Effective mass along ∇x from the ground state's density, in a tetragonal lattice with space group P4/mnc

In the infinite continuum, H = −∇² + (∇²√ρ)/√ρ has ground state √ρ, where

ρ = 1 − 0.15 C₁ − 0.4 C₂
C₁ = cos x cos z + cos y cos z
C₂ = sin 2x sin y − sin x sin 2y

The coordinates are the phases of the reciprocal basis vectors, in which ∇² = ∂x² + ∂y² + 0.75∂z². For small k along ∇x the lowest band is φ|k|². Bound φ = m/m*, which is also a mean-field condensate's superfluid fraction at this density.

Bounds are rounded outwards (lower ones down, upper ones up). Percentages come from the printed numbers.

For periodic u, the state √ρ exp(iκ(x + u)) has energy κ²J, where J = ⟨ρ|∇(x + u)|²⟩ is a mean over the cell. The best u is exact to order κ², so φ = min J. Subdividing the cell proves 0.37 ≤ ρ ≤ 1.63, so φ ≥ 0.37. By Cauchy–Schwarz, any conserved current also gives a lower bound. A uniform one gives φ ≥ 1/⟨1/ρ⟩ ≥ 0.89, and straight streamlines (Leggett) the mean of each line's harmonic mean, φ ≥ 0.90. At fixed x, ρ averages to 1, so no u(x) improves on φ ≤ 1.

Any u has a residual r = ∇·ρ∇(x + u), and correcting it would lower J by exactly ⟨r (−∇·ρ∇)⁻¹ r⟩. Replacing ρ there by its extremes puts the minimum between J − R/0.37 and J − R/1.63, where R = ⟨r (−∇²)⁻¹ r⟩. These 18 waves are needed, with −∇²f = tf:

wave | t | mean square
f₁ = sin x cos z | 1.75 | 1/4
f₂ = cos 2x sin y | 5 | 1/4
f₃ = cos x sin 2y | 5 | 1/4
f₄ = sin x cos y | 2 | 1/4
f₅ = cos x sin y cos z | 2.75 | 1/8
f₆ = sin 2x | 4 | 1/2
f₇ = sin 2y cos z | 4.75 | 1/4
f₈ = sin x cos y cos 2z | 5 | 1/8
f₉ = sin 2x cos 2z | 7 | 1/4
f₁₀ = cos 2x sin 2y cos z | 8.75 | 1/8
f₁₁ = sin 3x cos y | 10 | 1/4
f₁₂ = sin x cos 3y | 10 | 1/4
f₁₃ = cos 3x sin y cos z | 10.75 | 1/8
f₁₄ = cos x sin 3y cos z | 10.75 | 1/8
f₁₅ = sin 4x | 16 | 1/2
f₁₆ = sin 3x cos 3y | 18 | 1/4
f₁₇ = sin 4x cos 2y | 20 | 1/4
f₁₈ = sin 2x cos 4y | 20 | 1/4

∇x·∇C₁ = −f₁ and ∇x·∇C₂ = 2 f₂ − f₃. So u = 0 has r = 0.15 f₁ − 0.8 f₂ + 0.4 f₃ and R = 0.15²×(1/4)/1.75 + 0.8²×(1/4)/5 + 0.4²×(1/4)/5 ≈ 0.04321, giving 0.883 ≤ φ ≤ 0.974, which gains nothing from below. Next vary u in f₁, f₂ and f₃.

−∇·(C₁∇f₁) = (1/2) f₄ + (1/2) f₆ + (5/4) f₈ + (7/8) f₉
−∇·(C₂∇f₁) = −(1/8) f₅ − (3/8) f₇ + (11/8) f₁₀ − (15/8) f₁₃
−∇·(C₁∇f₂) = (3/2) f₅ + 3 f₁₀ + (7/2) f₁₃
−∇·(C₂∇f₂) = (1/4) f₄ − (5/4) f₁₁ − (5/4) f₁₂ + 2 f₁₅ + (9/4) f₁₆ − (5/2) f₁₇
−∇·(C₁∇f₃) = (3/2) f₅ + 2 f₇ + 3 f₁₀ + (7/2) f₁₄
−∇·(C₂∇f₃) = (1/4) f₄ − (1/2) f₆ + (5/4) f₁₁ − (5/4) f₁₂ − (9/4) f₁₆ + (5/2) f₁₈

With coefficients c₁, c₂ and c₃, J = 1 − 0.075 c₁ + 0.4 c₂ − 0.2 c₃ + 0.4375 c₁² + 1.25 c₂² + 1.25 c₃². Near its minimum, u = 0.09 f₁ − 0.16 f₂ + 0.08 f₃ has J ≈ 0.95679 and
r = −0.0075 f₁ − 0.00125 f₄ − 0.0225 f₅ − 0.00925 f₆ + 0.0105 f₇ + 0.016875 f₈ + 0.0118125 f₉ + 0.0135 f₁₀ + 0.12 f₁₁ + 0.04 f₁₂ − 0.1515 f₁₃ + 0.042 f₁₄ − 0.128 f₁₅ − 0.216 f₁₆ + 0.16 f₁₇ + 0.08 f₁₈.
Then R ≈ 0.00231 (its largest parts being 28% from f₁₆, 22% from f₁₅ and 16% from f₁₁), so 0.9505 ≤ φ ≤ 0.9554. The best u has the symmetry of ∇x·∇ρ, and all such waves up to a cutoff give:

symmetrized waves in u | J ≤ | φ ≥ | φ ≤ | width/(1 − φ) | time
10 with t ≤ 5 | 0.9568 | 0.9506 | 0.9554 | 10% | 0.7 ms
23 with t ≤ 10 | 0.9564 | 0.9512 | 0.9552 | 8.7% | 1 ms
51 with t ≤ 17 | 0.9555 | 0.9523 | 0.9548 | 5.4% | 0.9 ms
113 with t ≤ 30 | 0.95423 | 0.95400 | 0.95418 | 0.39% | 2 ms
251 with t ≤ 52.75 | 0.954135 | 0.954111 | 0.954130 | 0.041% | 5 ms
494 with t ≤ 84 | 0.9541254 | 0.9541222 | 0.9541247 | 0.0054% | 16 ms

So 1.0480810 ≤ m*/m ≤ 1.0480838. Second order in ρ − 1 gives 1 − 0.04321, which is provably too high, by about 5.8% of 1 − φ. Along ∇z, φ lies in [0.9950, 0.9951], so that direction is lighter.

Changing the modulation gives:

ρ | second order | certified φ
1 − 0.075 C₁ − 0.2 C₂ | 0.9892 | [0.9890, 0.9891]
1 − 0.4 C₂ | 0.9600 | [0.9576, 0.9577]
1 − 0.15 C₁ | 0.9968 | [0.9967, 0.9968]